Particular solutions in a convex quadrilateral

The vertices are A(0, 0), B(6, 1), C(2, 2) and D(0, 1), anticlockwise. Enclose the lowest eigenvalues of the continuum −∇² with hard walls.

Bounds are rounded outwards (lower ones down, upper ones up), and the relative error ε is rounded up.

In polar coordinates about a corner, with θ = 0 on the next side and continuous across the polygon, write [ν] = J_ν(2.36r) sin νθ. If ν is a multiple of 180°/angle, this vanishes on both adjacent sides. The sum u of the terms below solves −∇²u = 2.36²u exactly, and is fitted to be small on the walls. Every fit starts from an accurate finite-element estimate of the level.

corner | angle | terms | r, θ at (2, 1.2) | value there
A | 80.54° | −0.05[2.235] − 0.18[4.470] | 2.332, 21.5° | −0.0668
B | 23.50° | 0.02[7.660] | 4.005, 11.2° | 0.0065
C | 139.40° | 1.8[1.291] − 0.08[2.583] + 0.63[3.874] + 0.02[5.165] | 0.8000, 63.4° | 0.9177
D | 116.57° | 0.4[1.544] − 0.23[3.088] + 0.25[4.633] + 0.03[6.177] | 2.010, 95.7° | 0.1385

side | u at its midpoint, corner by corner | proved bound on its size along the side
AB | 0.0738 − 0.0726 = 0.0012 | 0.018
BC | 0.0309 − 0.0284 = 0.0025 | 0.012
CD | 0.0038 − 0.0001 = 0.0037 | 0.0072
DA | −0.0025 + 0.0123 = 0.0098 | 0.015

On the disc of radius 0.7 about (2, 1.2), the angular mean of u is 0.9959 J₀(2.36r), whose square integrates to 0.9959²π×0.7²(J₀² + J₁²), with J₀ = 0.4256 and J₁ = 0.5745 at the rim. So ‖u‖ ≥ 0.883. Then ε = (wall maximum)√area/‖u‖ ≤ 0.018√6/0.883 ≤ 0.050, and Moler–Payne puts a level between 2.36²/(1 ± ε), in [5.30, 5.87]. It is λ₁, since finite elements prove λ₂ ≥ 8.49. Longer sums, with the wavenumber refitted, give:

terms | relative error ε | lower | upper | time
16 | 0.025 | 5.42 | 5.71 | 0.2 s
24 | 0.0026 | 5.547 | 5.577 | 0.2 s
32 | 0.00061 | 5.5584 | 5.5653 | 0.3 s
40 | 0.00027 | 5.5603 | 5.5634 | 0.3 s
48 | 0.00072 | 5.5578 | 5.5659 | 0.4 s

With one corner left out and all 32 terms placed at the others, ε is 0.056 without C (ν = 1.291), 0.019 without D (ν = 1.544), 0.00045 without B (ν = 7.660) and 0.00039 without A (ν = 2.235).

Higher levels are enclosed in the same way, and numbered by finite-element bounds on their neighbours.

level | the one before ≤ | the next ≥ | ε, 48 terms | enclosure
2 | 5.57 | 11.4 | 0.0054 | 8.531 to 8.625
3 | 8.58 | 15.1 | 0.0027 | 11.610 to 11.674
4 | 11.7 | 18.3 | 0.059 | 14.5 to 16.4